Ising square-lattice fragment of six spins with a mode that stretches one bond and shortens another

With Pauli matrices X, Y, Z, and no cut-off on the quanta, whose energy is the unit,
H = h + a†a + gV(a + a†), g = 0.6,
h = X₁ + X₂ + X₃ + X₄ + X₅ + X₆ − 0.5(Z₁Z₂ + Z₂Z₃ + Z₃Z₄ + Z₃Z₆ + Z₄Z₅ + Z₅Z₆),
V = Z₃Z₆ − Z₅Z₆.
Enclose the lowest energy E.

Bounds are rounded outwards (lower ones down, upper ones up). Gaps come from the printed numbers.

h has the lowest level −6.402. With |A|² = A†A, dropping |a + gV|² leaves h − 0.36V² ≥ −7.126, where
V² = 2 − 2Z₃Z₅.
The bound ignores the commutators
C = [h, V] = −2i(Y₃Z₆ + Z₃Y₆ − Y₅Z₆ − Z₅Y₆),
D = [V, C] = −4(X₃ + X₅) − 8X₆ + 8Z₃Z₅X₆,
C†C = 16 − 8(Y₃Y₅ + Z₃Z₅ − X₃X₆ − X₅X₆).

Eigenstates have ⟨[H, Va]⟩ = ⟨(C − V)a − gV²⟩ = 0. Adding cg times this and its adjoint turns the square into |a + g(1 − c)V − gcC|², and leaves h − g²[(1 + c²)V² − c(1 − c)D + c²C†C]. Its lowest level, a lower bound on E for any c, is at least −6.869 at c = 0.05, −6.707 at 0.1, −6.639 at 0.15, −6.661 at 0.2 and −6.770 at 0.25 (near the best of eleven values tried, 30 ms in all). For c = 0.15 the operator is
h − 0.3681V² + 0.0459D − 0.0081C†C = −0.8658 + X₁ + X₂ + X₄ + 0.8164(X₃ + X₅) + 0.6328X₆ − 0.5(Z₁Z₂ + Z₂Z₃ + Z₃Z₄ + Z₃Z₆ + Z₄Z₅ + Z₅Z₆) + 0.0648(Y₃Y₅ − X₃X₆ − X₅X₆) + 0.801Z₃Z₅ + 0.3672Z₃Z₅X₆.

The adiabatic bound works with the coordinate q = (a + a†)/2 instead. The zero-point energy of an oscillator of frequency κ gives a†a ≥ (1 − κ²)q² − (1 − κ)/2, and what is left can be minimized at each q. The lowest level of h + 1.2qV is concave in q, so it lies above its chords, and its slope is at most 2.4 in size. At q = −1.4, −1.2, …, 1.4 it is at least −7.563, −7.256, −6.992, −6.776, −6.611, −6.495, −6.426, −6.402, −6.423, −6.488, −6.601, −6.765, −6.98, −7.245, −7.552. With κ = 0.55 the worst piece is −6.402 + 0.12q + 0.6975q² − 0.225, at q ≈ −0.086, so E ≥ −6.633. A finer and wider grid gives −6.603 at κ = 0.6, and a coherent state at q = 0 gives E ≤ −6.401.

Ritz gives −6.515 with 1 quantum, −6.5369 with 2 and −6.54356 with 4. From below, E ≥ x if every 64×64 pivot Fₙ = h + n − x − (n + 1)g²VFₙ₊₁⁻¹V is positive, where a completed square shows Fₙ ≥ n/2 for large n. With that and Ritz at 19 quanta, E is in [−6.5438261, −6.5438260] (0.1 s). Relative to the shift from h's level (≈ 0.142) the gaps are 410% (square), 67% (commutator) and 42% (adiabatic).

uncertified means | h | V² | D | C†C
lowest level at c = 0 | −6.26 | 2.41 | 17.00 | 30.25
at c = 0.15 | −6.36 | 2.03 | 15.53 | 29.98
Ritz state, with ⟨a†a⟩ ≈ 0.072 | −6.24 | 1.89 | 13.54 | 29.69

As g varies, with the lower bounds on the left:
g | square | commutator (c) | adiabatic (κ) | E | coherent state
0.15 | −6.439 | −6.415 (0.15) | −6.413 (0.98) | [−6.409, −6.408] | −6.401
0.3 | −6.556 | −6.455 (0.15) | −6.443 (0.92) | [−6.432, −6.431] | −6.401
0.45 | −6.773 | −6.526 (0.15) | −6.503 (0.8) | [−6.473, −6.472] | −6.401
0.6 | −7.126 | −6.639 (0.15) | −6.603 (0.6) | [−6.544, −6.543] | −6.401
0.9 | −8.397 | −7.297 (0.1) | −7.409 (0.1) | [−7.065, −7.064] | −6.932
1.2 | −10.561 | −9.384 (0.05) | −9.685 (0.05) | [−9.212, −9.211] | −9.194